Closed-walk bounds for the Kitaev model on a modulated honeycomb lattice, K = (3, 2, 1, 3)

Spins 1/2, with their three Pauli matrices Γ, sit on an infinite honeycomb lattice with a periodic pattern of couplings. Its 2D cell has six sites (A1 to A4, B1, B2), and B2(−1,1) is B2 shifted by (−1,1) cells. Each cell's nine bonds form four symmetry classes:
class 1, K₁ = 3: A1–A2, A3–A4 (making dimers)
class 2, K₂ = 2: B1–B2(−1,1) (making dimers)
class 3, K₃ = 1: A1–B2, A2–B1, A3–B1, A4–B2 (making three-site paths)
class 4, K₄ = 3: A1–A3(1,0), A2–A4(0,1) (making dimers)
A site uses a different Γ for each of its bonds in H = Σ K ΓᵢΓⱼ. Bound the ground-state energy per site, e, without assuming a flux sector.

Bounds are rounded outwards (lower ones down, upper ones up). Gaps come from the printed bounds.

Kitaev's mapping turns H into free Majorana fermions with conserved bond signs uᵢⱼ = −uⱼᵢ = ±1. For the best signs, e = −⟨|ε|⟩/2, averaged over the eigenvalues ε of Mᵢⱼ = iKuᵢⱼ. Row sums show |ε| ≤ 7. The moments μₙ = ⟨εⁿ⟩ count closed walks, and odd loops cancel against their reverses. Let w₁, w₂, w₃, w₄, w₅, w₆ be the mean product of iu around these loops, from −1 (π flux) to 1:
w₁: A1–A2–A4(0,1)–B2(0,1)–B1(1,0)–A3(1,0), two hexagons a cell
w₂: A1–A2–B1–A3–A4–B2, one hexagon a cell
w₃: A1–A2–B1–A3–A4–B2–B1(1,−1)–A2(1,−1)–A4(1,0)–A3(1,0), four decagons a cell
w₄: A1–A2–A4(0,1)–B2(0,1)–A1(0,1)–A3(1,1)–A4(1,1)–A2(1,0)–B1(1,0)–A3(1,0), one decagon a cell
w₅: A1–A2–A4(0,1)–B2(0,1)–B1(1,0)–A3(1,0)–A4(1,0)–A2(1,−1)–B1(1,−1)–B2, two decagons a cell
w₆: A1–B2–A4–A3–B1–A2–A4(0,1)–B2(0,1)–B1(1,0)–A3(1,0), two decagons a cell
With ΣK² = 19 at A1 and 6 at B1,
  μ₂ = 44/3
  μ₄ = 1172/3
  μ₆ = 36812/3 + 216w₁ + 18w₂
  μ₈ = 1230236/3 + 15840w₁ + 1584w₂
  μ₁₀ = 42446864/3 + 851760w₁ + 96870w₂ + 6480w₃ + 2430w₄ + 2160w₅ + 360w₆

Cauchy–Schwarz gives e ≥ −√μ₂/2 ≥ −1.9149. An even polynomial that touches t = |ε| from above at 2 and 6 uses more:
  10944 + 3760t² − 92t⁴ + t⁶ − 12288t = (t − 2)²(t − 6)²(76 + 16t + t²) ≥ 0.
Averaging gives 12288⟨|ε|⟩ ≤ 42420 + 216w₁ + 18w₂, which is at most 42654, at w₁ = 1 and w₂ = 1. So e ≥ −7109/4096 > −1.7356.

For a trial sector, take u = 1 along each bond as listed, but −1 on A2–B1, repeated in every cell. Then w₁ = 1, w₂ = 1, w₃ = 1, w₄ = 1, w₅ = 1 and w₆ = 1, and this sector has μ₄ = 1172/3 and μ₆ = 37514/3. Hölder's inequality gives e ≤ −√(μ₂³/μ₄)/2 ≤ −1.4209, and polynomials under |ε| of degree 8, 12, 16 and 60 give −1.6073, −1.6635, −1.6795 and −1.6959. An uncertified band sum is −1.6967.

Any even polynomial above |ε| on [0, 7] bounds e from below once every loop is given its worst flux. A linear program picks one of each degree, and Sturm's theorem checks it. The last two columns describe the uncertified optimum, and like the gap they use the loop relations.
degree | loop types | e ≥ | with loop relations | relative gap to −1.6959 | touches at t | w₁, w₂, w₃, w₄
2 | 0 | −1.9149 | −1.9149 | 13% | 3.8 | –
4 | 0 | −1.7988 | −1.7988 | 6.1% | 3.1, 7.0 | –
6 | 2 | −1.7299 | −1.7299 | 2.0% | 2.3, 5.8 | 1, 1
8 | 2 | −1.7203 | −1.7203 | 1.4% | 2.1, 5.5, 7.0 | 1, 1
10 | 6 | −1.7105 | −1.7105 | 0.86% | 1.9, 4.4, 6.1 | 1, 1, 1, 1
12 | 8 | −1.7082 | −1.7080 | 0.71% | 1.8, 4.0, 5.9, 7.0 | 1, 1, 1, 1
14 | 26 | −1.7049 | −1.7045 | 0.51% | 1.6, 3.3, 5.3, 6.2 | 1, 1, 1, 1
16 | 44 | −1.7040 | −1.7033 | 0.44% | 1.5, 3.0, 5.0, 6.1, 7.0 | 1, 1, 1, 1
18 | 130 | −1.7026 | −1.7013 | 0.32% | 1.3, 2.6, 4.5, 5.7, 6.3 | 1, 1, 1, 1
Two loops of type 1 merge into one of type 4, whose sign is their product. That relation requires 2w₁ − w₄ ≤ 1. Without the relations, the optimum at degree 18 has w₁ = 1 and w₄ = −1, which makes the left side 3.

The best lower bound is the table's entry for degree 18 with loop relations, from a separate polynomial that isn't printed. So −1.7013 ≤ e ≤ −1.6959. At degree 18 with the loop relations, w₁ ≤ 0.68 would force e ≥ −1.6958, so over 84% of those hexagons have zero flux. The 0.0054 between the bounds is too wide for this energy argument to fix the sign of w₂ or w₃. Only w₁, w₂ and w₃ were tested in this way.